Free energy of a sixteen-vertex model on the square lattice

Each edge of the infinite square lattice is empty (0) or carries a bond (1). A vertex has Boltzmann weight 3 with no bond or two bonds at a right angle; 1 with two bonds in line or three bonds; and is otherwise forbidden. Bound κ = lim Z^(1/N), where Z sums these weights on a rectangle of N vertices, with the outgoing edges free. The free energy per vertex is −kT ln κ.

Bounds are rounded outwards (lower ones down, upper ones up). Gaps and percentages come from the printed numbers.

Let λₙ and μₙ be the growth factors of Z per row on an open strip and on a cylinder, with rows of n vertices. Building Z column by column instead uses a matrix S that is symmetric, because the weights are mirror symmetric. Rayleigh's principle for S, with half of a strip as trial vector, gives κ^(n−m) ≥ λₙ/λₘ for even m < n, and tr Sⁿ gives κⁿ ≤ μₙ for even n (Calkin–Wilf).

Each growth factor is the top eigenvalue of a transfer matrix T, in which a row stands for the n edges that lead to the next. Rows equivalent under spatial symmetry form one class. Entry (i, j) sums the weights of all rows of class j that can follow one of class i. Rows that are forbidden, or that nothing can follow, are left out.

With no vertices a row is one free edge, so λ₀ = 2.
Strip of 1, on 0, 1: T = [4 7; 7 3], so λ₁ = (7 + √197)/2 ≈ 10.518.
Strip of 2, on 00, 01, 11: T = [10 26 25; 13 32 10; 25 20 5] has the characteristic factor x³ − 47x² − 633x + 9090, so λ₂ ≈ 55.458.
Cylinder of 2, joined both ways round, on 00, 01, 11: T = [10 2 19; 1 22 6; 19 12 3] has the characteristic factor x³ − 35x² − 119x + 7552, so μ₂ ≈ 30.968.
Strip of 3, on 000, 001, 010, 011, 101, 111: T = [28 62 19 98 43 88; 31 62 49 104 22 37; 19 98 15 48 88 33; 49 104 24 44 37 17; 43 44 88 74 13 13; 88 74 33 34 13 8] maps (54, 50, 49, 46, 46, 43) to (15813, 14562, 14336, 13479, 13395, 12575), so 13395/46 ≤ λ₃ ≤ 13479/46. Numerically, λ₃ ≈ 292.19.
Cylinder of 3, on 000, 001, 011, 111: T = [28 3 111 28; 1 83 52 15; 37 52 37 7; 28 45 21 4] maps (27, 25, 23, 17) to (3860, 3553, 3269, 2432), so 3553/25 ≤ μ₃ ≤ 2432/17. Numerically, μ₃ ≈ 142.32.
Strip of 4, on 0000, 0001, 0010, 0011, 0101, 0110, 0111, 1001, 1011, 1111: T = [82 170 74 242 134 109 332 97 320 313; 85 152 188 194 188 166 392 58 140 127; 37 188 148 232 214 42 138 160 388 123; 121 194 232 342 154 51 152 55 162 62; 67 188 214 154 340 87 156 85 172 42; 109 332 84 102 174 25 74 313 246 58; 166 392 138 152 156 37 76 127 104 27; 97 116 320 110 170 313 254 37 50 58; 160 140 388 162 172 123 104 25 78 23; 313 254 246 124 84 58 54 58 46 13] maps (59, 54, 53, 50, 49, 50, 46, 50, 46, 43) to (90357, 83232, 81850, 76967, 75301, 76551, 71161, 76755, 70853, 66496), so 76551/50 ≤ λ₄ ≤ 71161/46. Numerically, λ₄ ≈ 1539.8.
Cylinder of 4, on 0000, 0001, 0011, 0101, 0111, 1111: T = [82 4 364 110 184 199; 1 264 152 64 292 69; 91 152 248 78 164 34; 55 128 156 214 180 18; 46 292 164 90 96 13; 199 276 136 36 52 7] maps (32, 29, 27, 26, 25, 26) to (25202, 22550, 21028, 20216, 19446, 20462), so 20216/26 ≤ μ₄ ≤ 25202/32. Numerically, μ₄ ≈ 779.36.

Each eigenvalue lies between a Rayleigh quotient and the largest ratio (Tv)ᵢ/vᵢ of a positive vector (Collatz–Wielandt), and what follows uses those enclosures unrounded, or the exact values. The table skips some odd n, takes the best m, and gives the least gap so far in ln κ over the estimated entropy, Δ ≈ 0.858 per vertex.
n | m | κ ≥ | κ ≤ | gap/Δ | time
1 | 0 | 5.2589 | – | – | <0.01 s
2 | 0 | 5.2658 | 5.5649 | 6.4% | <0.01 s
3 | 2 | 5.2685 | – | 6.4% | <0.01 s
4 | 2 | 5.2692 | 5.2837 | 0.32% | <0.01 s
5 | 4 | 5.2695 | – | 0.31% | <0.01 s
6 | 4 | 5.26956 | 5.27050 | 0.021% | <0.01 s
8 | 6 | 5.269595 | 5.269665 | 0.0015% | <0.01 s
10 | 8 | 5.2695984 | 5.2696041 | 0.00013% | 0.01 s
12 | 10 | 5.26959878 | 5.26959926 | 1.1×10⁻⁵% | 0.05 s
14 | 12 | 5.269598808 | 5.269598850 | 9.3×10⁻⁷% | 0.2 s

Parity matters here: λ₂/λ₁ = 5.2728 exceeds κ and μ₃^(1/3) = 5.221 is below κ. In ln κ, the row n = 4 lies 0.0088% of Δ below the best lower bound and 0.31% above the best upper one, whereas the naive λ₄^(1/4) = 6.264 lies 20% above the upper.

Altogether 1.6619542321 ≤ ln κ ≤ 1.6619542402. Averaging each vertex weight independently, like Pauling, gives κ ≈ 4 × 21/16 = 5.2500, whose logarithm lies 0.43% of Δ below the lower bound.